Temple–Kato bounds from the top down for a quartic single well

A particle on the line has H = −d²/dx² + V with V = x⁴/5 − x³/5 + x/2 (ħ²/2m = 1). E₀ < E₁ < … are its levels. Starting from a crude lower bound on E₂, enclose E₁ and then E₀.

Bounds are rounded outwards (lower ones down, upper ones up). Gaps and percentages come from the rounded numbers as printed.

The harmonic potential V₀ = x² has levels eₙ = (2n + 1). Since
  V − V₀ + 36/25 = x⁴/5 − x³/5 − x² + x/2 + 36/25 = (1/5)(x² − x/2 − 8/3)² + (1/60)(x − 1)² + 1/900 ≥ 0
min–max gives E₂ ≥ 5 − 36/25 = 89/25 > 7/2.

Write η for a state's mean energy and σ² for its variance. For χ = xφ with φ = e^(−x²/2), (H − 2)χ = (x⁵/5 − x⁴/5 − x³ + x²/2 + x)φ. Averaging over the normalized φ², x is Gaussian with mean 0 and variance 1/2, so ⟨x²⟩ = 1/2, ⟨x³⟩ = 0, ⟨x⁴⟩ = 3/4, ⟨x⁵⟩ = 0, ⟨x⁶⟩ = 15/8, ⟨x⁷⟩ = 0, ⟨x⁸⟩ = 105/16, ⟨x⁹⟩ = 0 and ⟨x¹⁰⟩ = 945/32. Then
  ‖χ‖² = ⟨x²⟩ = 1/2
  (χ, (H − 2)χ) = ⟨x⁶/5 − x⁵/5 − x⁴ + x³/2 + x²⟩ = 3/8 − 3/4 + 1/2 = 1/8
  ‖(H − 2)χ‖² = ⟨x¹⁰/25 − 2x⁹/25 − 9x⁸/25 + 3x⁷/5 + 6x⁶/5 − 7x⁵/5 − 7x⁴/4 + x³ + x²⟩ = 189/160 − 189/80 + 9/4 − 21/16 + 1/2 = 41/160
so η₁ = 2 + (1/8)/(1/2) = 9/4 and σ₁² = (41/160)/(1/2) − (1/4)² = 9/20. As (H − E₁)(H − 7/2) ≥ 0, E₁ ≥ 9/4 − (9/20)/(7/2 − 9/4) = 189/100 = 1.89.

Now E₁ ≥ 15/8 serves in Temple's inequality for the lowest level. For ψ = φ = e^(−x²/2), (H − 1)ψ = (x⁴/5 − x³/5 − x² + x/2)φ. With ⟨x⟩ = 0 as well,
  (ψ, (H − 1)ψ) = ⟨x⁴/5 − x³/5 − x² + x/2⟩ = 3/20 − 1/2 = −7/20
  ‖(H − 1)ψ‖² = ⟨x⁸/25 − 2x⁷/25 − 9x⁶/25 + 3x⁵/5 + 4x⁴/5 − x³ + x²/4⟩ = 21/80 − 27/40 + 3/5 + 1/8 = 5/16
so η = 1 − 7/20 = 13/20 and σ² = 5/16 − (7/20)² = 19/100. Thus E₀ ≥ 13/20 − (19/100)/(15/8 − 13/20) = 97/196 > 0.494.

Since E₀ ≤ 13/20, also (H − 13/20)(H − E₁) ≥ 0, and χ gives Kato's E₁ ≤ 9/4 + (9/20)/(9/4 − 13/20) = 81/32 < 2.532.

So 0.494 ≤ E₀ ≤ 0.650, a gap of 19% of the zero-point energy (0.837). Numerically (uncertified) E₀ ≈ 0.6024. On the same scale the lower bound misses it by 13%, and the upper by 5.7%. The interval 1.890 ≤ E₁ ≤ 2.532, around the numerical 2.2191, is 40% of the numerical spacing.